Quantum Max Cut on a centred cube

On 9 qubits, hᵢⱼ = (1 − SWAPᵢⱼ)/2 projects on a singlet. Bound the top eigenvalue λ of Σ hᵢⱼ over the 20 edges 1–2, 1–4, 1–6, 1–9, 2–3, 2–7, 2–9, 3–4, 3–8, 3–9, 4–5, 4–9, 5–6, 5–8, 5–9, 6–7, 6–9, 7–8, 7–9, 8–9.

Bounds are rounded outwards (lower ones down, upper ones up). Percentages come from the printed bounds, and the share of λ that the matching achieves is rounded down.

Any state's score bounds λ from below. A maximum cut, {1,3,5,7,9} | {2,4,6,8}, misses 1–9, 3–9, 5–9, 7–9, and scores 16/2 as a product state. Singlets on the matching 1–9, 2–7, 3–8, 4–5 leave 1/4 on the other edges, and score 4 + 16/4 = 8.

From above, a star of d edges has Σh ≤ (d+1)/2, so the positive parts of 2⟨h⟩ − 1 form a fractional matching. Its dual, yᵢ + yⱼ ≥ 1 with y = 1/2 on every vertex, gives λ ≤ (20 + 4.5)/2 = 12.25.

Squares of Hermitian operators are nonnegative, and expand by h² = h and {hᵢⱼ, hᵢₖ} = (hᵢⱼ + hᵢₖ − hⱼₖ)/2. Images are under the 48 symmetries generated by (1 2)(3 4)(5 8)(6 7), (1 2)(3 6)(4 7)(5 8) and (1 4 3 2)(5 8 7 6).
  (7 − 3(h₁₂ + h₁₄ + h₁₆) − 4h₁₉)² = 49 − 18(h₁₂ + h₁₄ + h₁₆) − 22h₁₉ − 4.5(h₂₄ + h₂₆ + h₄₆) − 6(h₂₉ + h₄₉ + h₆₉), weight 2, 8 images
  (9 − 4(h₁₂ + h₁₄ + h₁₆ + h₁₉))² = 81 − 32(h₁₂ + h₁₄ + h₁₆ + h₁₉) − 8(h₂₄ + h₂₆ + h₂₉ + h₄₆ + h₄₉ + h₆₉), weight 1, 8 images
The weighted sum is ≥ 0, with constant 8×2×49 + 8×81 = 1432. Dropping non-edges, each coefficient of −h should reach 136:
  12 edges like 1–2: 2×2×18 + 2×32 = 136
  8 edges like 1–9: 2×22 + 3×2×6 + 32 + 3×8 = 136
So λ ≤ 1432/136 < 10.5295.

Diagonalization certifies 9.99999 ≤ λ ≤ 10.00001. Measured from the lower end, the stars are 23% off and these squares 5.3%. At level k of a hierarchy, a semidefinite program finds the best sum of squares of degree-k polynomials in Paulis or swaps:
  Pauli level 1 (4 moments): λ ≤ 14.5001, 45% off
  swap level 1 (22 moments): λ ≤ 10.1451, 1.5% off
  Pauli level 2 (22 moments): λ ≤ 10.1332, 1.3% off
  swap level 1 plus products of two edges (67 moments, 0.2 s): λ ≤ 10.00001, <0.001% off

Uncertified ⟨h⟩ at swap level 1 (in brackets, the top eigenstate), for one edge of each symmetry class: 0.62 (0.58) on 1–2, 0.33 (0.38) on 1–9. The relaxation puts 12.169 on the 36 pairs within {1…9}, where a total spin ≥ 1/2 allows (9 − 1)(9 + 3)/8 = 12. That constraint alone gives 10.0818, closing 44% of the gap.

Total spin 9/2 scores 0. For each lower total spin S, the top eigenvalue, and its bound from swap level 1 with ⟨hS²⟩ = S(S+1)⟨h⟩ imposed:
  S = 7/2, irrep [8,1], dimension 9 − 1 = 8: 4.5; bound 4.501
  S = 5/2, irrep [7,2], dimension 36 − 9 = 27: 7; bound 7.001
  S = 3/2, irrep [6,3], dimension 84 − 36 = 48: x/2 ≈ 8.914, where x² − 30x + 217 = 0; bound 8.980
  S = 1/2, irrep [5,4], dimension 126 − 84 = 42: 10; bound 10.082
Only S = 1/2 has a bound reaching λ.

By the printed squares alone, the matching achieves 8/10.5295 ≥ 75.9% of λ.